A one-dimensional mixture of two Bose gases and two Fermi gases with contact repulsion

Spinless particles fill an infinite line, with ħ = 1, total density 1 and pair potentials λc δ(x − x′). We bound the ground-state energy per particle, E, at λ = 0.05, 0.1, 0.5 and 5.

Species | Density | Mass | c with A | c with B | c with C | c with D
A (boson) | 0.1 | 1 | 4 | 2 | 0 | 1
B (boson) | 0.1 | 1 | 2 | 2 | 1 | 0
C (fermion) | 0.5 | 1 | 0 | 1 | – | 2
D (fermion) | 0.3 | 1 | 1 | 0 | 2 | –

Bounds on E and e(γ) are rounded outwards (lower ones down, upper ones up). Gaps come from the printed numbers.

A Lieb–Liniger gas of density n, inverse mass μ and coupling g has the energy density μn³e(γ)/2, with γ = g/(μn). Here e rises from γ at weak coupling to π²/3, and is enclosed from its integral equation, at the unrounded γ. The lowest state of any symmetry is bosonic, so this is a lower bound for any set of species that share μ and g. Split H into such pieces, where the μ's of those that hold a species add to at most its 1/mass, and the g's of those that hold a pair to at most its λc. The pieces' energies add to a lower bound. Like fermions never meet, so their coupling counts as ∞.

λ | Piece | n | μ | g | γ | e(γ) ≥ | Energy
0.05 | AB | 0.2 | 0.83 | 0.1 | 0.602 | 0.42719 | 0.00142
0.05 | AD | 0.4 | 0.016 | 0.05 | 7.81 | 2.1281 | 0.00109
0.05 | CD | 0.8 | 0.024 | 0.1 | 5.21 | 1.8025 | 0.01107
0.05 | A | 0.1 | 0.154 | 0.05 | 3.25 | 1.4148 | 0.00011
0.05 | C | 0.5 | 0.976 | ∞ | ∞ | 3.2898 | 0.20068
0.05 | D | 0.3 | 0.96 | ∞ | ∞ | 3.2898 | 0.04264
So E ≥ 0.2570. Unused coupling: BC 0.05.
0.1 | AB | 0.2 | 0.85 | 0.2 | 1.18 | 0.72262 | 0.00246
0.1 | AD | 0.4 | 0.031 | 0.1 | 8.06 | 2.1524 | 0.00214
0.1 | CD | 0.8 | 0.047 | 0.2 | 5.32 | 1.8198 | 0.02190
0.1 | A | 0.1 | 0.119 | 0.1 | 8.40 | 2.1836 | 0.00013
0.1 | C | 0.5 | 0.953 | ∞ | ∞ | 3.2898 | 0.19595
0.1 | D | 0.3 | 0.922 | ∞ | ∞ | 3.2898 | 0.04095
So E ≥ 0.2635. Unused coupling: BC 0.1.
0.5 | AB | 0.2 | 0.85 | 0.5 | 2.94 | 1.336 | 0.0045
0.5 | AD | 0.4 | 0.146 | 0.5 | 8.56 | 2.197 | 0.0103
0.5 | BC | 0.6 | 0.06 | 0.5 | 13.9 | 2.526 | 0.0164
0.5 | CD | 0.8 | 0.24 | 1 | 5.21 | 1.802 | 0.1107
0.5 | A | 0.1 | 0.004 | 1 | 2500 | 3.284 | 7×10⁻⁶
0.5 | C | 0.5 | 0.7 | ∞ | ∞ | 3.289 | 0.1439
0.5 | D | 0.3 | 0.614 | ∞ | ∞ | 3.289 | 0.0273
So E ≥ 0.313. Unused coupling: AB 0.5.
5 | AB | 0.2 | 1 | 10 | 50.0 | 3.042 | 0.0122
5 | CD | 0.8 | 1 | 10 | 12.5 | 2.461 | 0.6300
So E ≥ 0.642. Unused coupling: AA 10, AD 5, BC 5.

From above, a group of species shares one Lieb–Liniger wavefunction, with μ averaged over its particles and g over its pairs. Groups that overlap are independent, and add the mean field λc n n′ for each two of their species. Separate domains divide the line; n is then the density inside one, and its energy is weighted by its share.

λ | Group | Domain (share) | n | μ | g | γ | e(γ) ≤ | Energy
0.05 | AB | 1 (1) | 0.2 | 1 | 0.125 | 0.625 | 0.44031 | 0.00176
0.05 | C | 1 (1) | 0.5 | 1 | ∞ | ∞ | 3.2899 | 0.20562
0.05 | D | 1 (1) | 0.3 | 1 | ∞ | ∞ | 3.2899 | 0.04441
Mean field adds 0.01900, so E ≤ 0.2708.
0.1 | AB | 1 (1) | 0.2 | 1 | 0.25 | 1.25 | 0.7559 | 0.00302
0.1 | C | 1 (1) | 0.5 | 1 | ∞ | ∞ | 3.290 | 0.20563
0.1 | D | 1 (1) | 0.3 | 1 | ∞ | ∞ | 3.290 | 0.04442
Mean field adds 0.03800, so E ≤ 0.2911.
0.5 | AB | 1 (1) | 0.2 | 1 | 1.25 | 6.25 | 1.952 | 0.0078
0.5 | C | 1 (1) | 0.5 | 1 | ∞ | ∞ | 3.290 | 0.2056
0.5 | D | 1 (1) | 0.3 | 1 | ∞ | ∞ | 3.290 | 0.0444
Mean field adds 0.1900, so E ≤ 0.448.
5 | A | 1 (0.62) | 5/31 | 1 | 20 | 124 | 3.187 | 0.0041
5 | C | 1 (0.62) | 25/31 | 1 | ∞ | ∞ | 3.290 | 0.5349
5 | B | 2 (0.38) | 5/19 | 1 | 10 | 38.0 | 2.971 | 0.0103
5 | D | 2 (0.38) | 15/19 | 1 | ∞ | ∞ | 3.290 | 0.3076
So E ≤ 0.857.

Method | λ = 0.05 | λ = 0.1 | λ = 0.5 | λ = 5
E ≥, pieces of one species (0.03 s per λ) | 0.2508 | 0.2513 | 0.252 | 0.253
E ≥, pieces of up to two species (0.07 s) | 0.2570 | 0.2635 | 0.313 | 0.642
E ≥, pieces of up to three species (0.07 s) | 0.2570 | 0.2635 | 0.313 | 0.642
E ≥, pieces of up to four species (0.07 s) | 0.2570 | 0.2635 | 0.313 | 0.642
E ≤, all independent | 0.2709 | 0.2914 | 0.453 | 2.254
E ≤, one group | 1.6450 | 1.6450 | 1.645 | 1.645
E ≤, all apart | 0.9833 | 1.0367 | 1.237 | 1.556
E ≤, best grouping | 0.2708 | 0.2911 | 0.448 | 0.857
best gap/upper bound | 5.1% | 9.5% | 30% | 25%